Quantum Max Cut on a graph with 6 vertices and 9 edges

On 6 qubits, hᵢⱼ = (1 − SWAPᵢⱼ)/2 projects on a singlet. Bound the top eigenvalue λ of Σ hᵢⱼ over the 9 edges 1–2, 1–3, 2–3, 3–4, 3–5, 3–6, 4–5, 4–6, 5–6.

Bounds are rounded outwards (lower ones down, upper ones up). Percentages come from the printed bounds.

Any state's score bounds λ from below. A maximum cut, {1,2,5,6} | {3,4}, misses 1–2, 3–4, 5–6, and scores 6/2 as a product state. Singlets on the matching 1–2, 3–6, 4–5 leave 1/4 on the other edges, and score 3 + 6/4 = 4.5.

From above, a star of d edges has Σh ≤ (d+1)/2, so the positive parts of 2⟨h⟩ − 1 form a fractional matching. Its dual, yᵢ + yⱼ ≥ 1 with y = 1/2 on every vertex, gives λ ≤ (9 + 3)/2 = 6.

Squares of Hermitian operators are nonnegative, and expand by h² = h and {hᵢⱼ, hᵢₖ} = (hᵢⱼ + hᵢₖ − hⱼₖ)/2. Images are under the 12 symmetries generated by (5 6), (4 5) and (1 2).
  (3 − 2(h₃₄ + h₃₅ + h₃₆))² = 9 − 4(h₃₄ + h₃₅ + h₃₆) − 2(h₄₅ + h₄₆ + h₅₆), weight 1
  (3 − 2(h₃₄ + h₄₅ + h₄₆))² = 9 − 4(h₃₄ + h₄₅ + h₄₆) − 2(h₃₅ + h₃₆ + h₅₆), weight 1, 3 images
  (3 − 2(h₁₂ + h₁₃ + h₂₃))² = 9 − 6(h₁₂ + h₁₃ + h₂₃), weight 2
The weighted sum is ≥ 0, with constant 9 + 3×9 + 2×9 = 54. Each coefficient of −h should reach 12:
  1–2: 2×6 = 12
  1–3, 2–3: 2×6 = 12
  3–4, 3–5, 3–6: 2×4 + 2×2 = 12
  4–5, 4–6, 5–6: 2×2 + 2×4 = 12
So λ ≤ 54/12 = 4.5.

The matching state attains this, so λ = 4.5 exactly, and the stars are 33% off. At level k of a hierarchy, a semidefinite program finds the best sum of squares of degree-k polynomials in Paulis or swaps:
  Pauli level 1 (5 moments): λ ≤ 4.8751, 8.3% off
  swap level 1 (13 moments): λ ≤ 4.50001, <0.001% off

Total spin 3 scores 0. For each lower total spin S, the top eigenvalue, and its bound from swap level 1 with ⟨hS²⟩ = S(S+1)⟨h⟩ imposed:
  S = 2, irrep [5,1], dimension 6 − 1 = 5: 3; bound 3.001
  S = 1, irrep [4,2], dimension 15 − 6 = 9: 4; bound 4.054
  S = 0, irrep [3,3], dimension 20 − 15 = 5: 4.5; bound 4.501
Only S = 0 has a bound reaching λ.